Is there a complete gap above band 2 of a hexagonal lattice with space group P6₃/mmc?

An atom in the infinite continuum has H = −∇² + V with

V = −0.8 [sin x − sin y − sin(x − y)] sin z.

The coordinates are the phases bᵢ·r of the cell's reciprocal basis, so ∇² = ∂x² + ∂x∂y + ∂y² + 0.5∂z², with energies in units of ħ²b₁²/2m. Reciprocal vectors G = (h, j, l) have integer entries, and |G|² = h² + hj + j² + 0.5l². Bound Δ = min E₃(k) − max E₂(k), over the whole Brillouin zone of the primitive cell.

Bounds are rounded outwards (lower ones down, upper ones up), and squared distances are rounded up. Percentages and bounds on Δ come from the printed numbers, unless marked “before rounding” or “by slope”.

Term by term V ≥ −(0.8×3) = −2.4, and subdividing the cell proves V ≥ v = −2.08. Treated as separate oscillators (uncertified), the wells give Δ ≈ 1.4.

well at (in units of π) | per primitive cell | V | curvatures κ | quanta √(2κ) | lowest level
(2/3, 4/3, 1/2) | 2 | −2.08 | 1.04, 1.04, 1.04 | 1.44, 1.44, 1.44 | 0.08

Symmetry and time reversal leave 1/24 of the zone, a polyhedron with corners Γ = (0, 0, 0), A = (0, 0, 1/2), M = (1/2, 0, 0), K = (1/3, 1/3, 0), L = (1/2, 0, 1/2) and H = (1/3, 1/3, 1/2), where |k|² ≤ 11/24. Plane waves up to a cutoff give upper bounds. On the rest H(k) ≥ d(G) = (|G| − |k|max)² − 2.08. If every d exceeds 0.7, subtracting Σ V|G⟩⟨G|V/(d − 0.7) over them (Schur) gives a lower matrix, whose levels below 0.7 are lower bounds at every k. Where a coarse search puts the edges, the two matrices give:

G² up to | waves | least d | E₂ at Γ | E₃ at K
2 | 23 | (√3 − 0.677)² − 2.08 ≈ −1.0 | ≤ −0.060, no lower bound | ≤ 0.314, no lower bound
4.5 | 73 | (√5 − 0.677)² − 2.08 ≈ 0.4 | ≤ −0.188, no lower bound | ≤ 0.264, no lower bound
7.5 | 157 | (√8 − 0.677)² − 2.08 ≈ 2.5 | [−0.1936, −0.1918] | [0.2600, 0.2617]
11.5 | 273 | (√12 − 0.677)² − 2.08 ≈ 5.7 | [−0.192355, −0.192329] | [0.260973, 0.260998]

With 273 waves, the symmetry points and corners show that Δ ≤ 0.261 + 0.193 = 0.454:

k | levels for V = 0 | lower bands, roughly | E₂ | E₃
Γ | 0, 1/2 (×2) | −0.37 | [−0.193, −0.192] | [0.394, 0.395]
A | 1/8 (×2), 9/8 (×14) | −0.29 | [−0.294, −0.293] | [0.559, 0.560]
M | 1/4 (×2), 3/4 (×6) | −0.27 | [−0.228, −0.227] | [0.304, 0.305]
K | 1/3 (×3) | −0.25 | [−0.246, −0.245] | [0.260, 0.261]
L | 3/8 (×4) | −0.25 | [−0.249, −0.248] | [0.351, 0.352]
H | 11/24 (×6) | −0.24 | [−0.242, −0.241] | [0.381, 0.382]

In between, use that H(k) − |k|² is affine in k. Cut the domain into eight cells and freeze the two lowest states of each centre. Their top Ritz value is at least E₂ and convex in k, so the corners prove E₂ ≤ −0.091:

corners (worst 6 cells) | top Ritz value there
Γ, A, L, (1/6, 1/6, 1/4) | −0.091, −0.234, −0.117, −0.200
Γ, M, (1/4, 0, 1/4), (1/6, 1/6, 1/4) | −0.108, −0.133, −0.208, −0.198
Γ, M, (1/6, 1/6, 0), (1/6, 1/6, 1/4) | −0.109, −0.143, −0.192, −0.188
(1/6, 1/6, 1/4), A, L, H | −0.201, −0.182, −0.187, −0.149
(1/6, 1/6, 1/4), M, L, H | −0.177, −0.151, −0.206, −0.174
(1/4, 0, 1/4), M, L, (1/6, 1/6, 1/4) | −0.199, −0.159, −0.181, −0.189

For E₃, cut the domain afresh, and in each cell add to the lower matrix a large multiple of the projector on the centre's two lowest states. That has rank two, so the least eigenvalue μ is still at most E₃. For any point c, μ − |k − c|² is concave in k, so its least value at the corners bounds the whole cell. With rounded entries this gives E₃ ≥ 0.214, as the worst cell keeps the better bound that the same test gave on a larger cell, from which it was cut:

corners (worst 6 cells) | μ there | c | squared distance to c | least difference | bound kept from a larger cell
Γ, M, L, (1/6, 1/6, 1/4) | 0.366, 0.264, 0.269, 0.398 | (0.35, 0, 0.24) | 0.152, 0.052, 0.057, 0.031 | 0.212 | 0.214 on Γ, M, L, H
(1/6, 1/6, 0), M, K, (1/6, 1/6, 1/4) | 0.377, 0.284, 0.233, 0.388 | (0.37, 0.27, 0) | 0.074, 0.055, 0.004, 0.105 | 0.229 | –
Γ, M, (1/6, 1/6, 0), (1/6, 1/6, 1/4) | 0.390, 0.243, 0.386, 0.399 | (0.4, 0, 0) | 0.160, 0.010, 0.044, 0.075 | 0.230 | –
(1/6, 1/6, 1/4), M, K, H | 0.372, 0.296, 0.248, 0.359 | (0.37, 0.26, 0.03) | 0.094, 0.052, 0.005, 0.115 | 0.243 | –
(1/6, 1/6, 1/4), M, L, H | 0.372, 0.296, 0.330, 0.352 | (0.44, 0.12, 0.18) | 0.067, 0.027, 0.062, 0.086 | 0.266 | –
(1/4, 0, 1/4), A, L, (1/6, 1/6, 1/4) | 0.411, 0.540, 0.273, 0.401 | L | 0.094, 0.250, 0, 0.115 | 0.273 | –

Conversely, E₂ ≥ −0.192355 at Γ and E₃ ≤ 0.260998 at K, so Δ ≤ 0.453353. The slack is the distance to that, as a share of its size. Now bisect the worst cell repeatedly, each half keeping its parent's bound if that is better. Here the corner values and distances aren't rounded. For comparison, the last column uses only that √(E + 2.08) has slope at most 1 in k, with at least as many cells.

cells | max E₂ ≤ | min E₃ ≥ | Δ ≥ | slack | time | Δ ≥, by slope
3 + 3 | 0.010 | 0.182 | 0.172 | 62% | 0.2 s | −1.892
8 + 8 | −0.091 | 0.214 | 0.305 | 33% | 0.5 s | −1.352
40 + 40 | −0.177 | 0.257 | 0.434 | 4.3% | 2.8 s | −0.532
200 + 200 | −0.19174 | 0.26097 | 0.45271 | 0.14% | 14 s | −0.039

So 0.45271 ≤ Δ ≤ 0.453353, and the gap is complete. Before rounding, the cutoff's uncertainty in the two levels behind the upper bound makes up 7.7% of this interval. Discarding the cells whose bounds rule them out puts the minimum within 0.012 of K, up to symmetry. The oscillator estimate is about 3.1 times the gap.

The same proof at other depths gives:

V scaled by | max E₂ | min E₃ | Δ
0.25 | [0.458, 0.463] | [0.328, 0.330] | [−0.135, −0.128]
0.5 | [0.280, 0.284] | [0.315, 0.317] | [0.031, 0.037]
0.75 | [0.060, 0.062] | [0.294, 0.295] | [0.232, 0.235]
1 | [−0.192355, −0.19174] | [0.26097, 0.260998] | [0.45271, 0.453353]

The gap opens between 0.25 and 0.5 times this depth.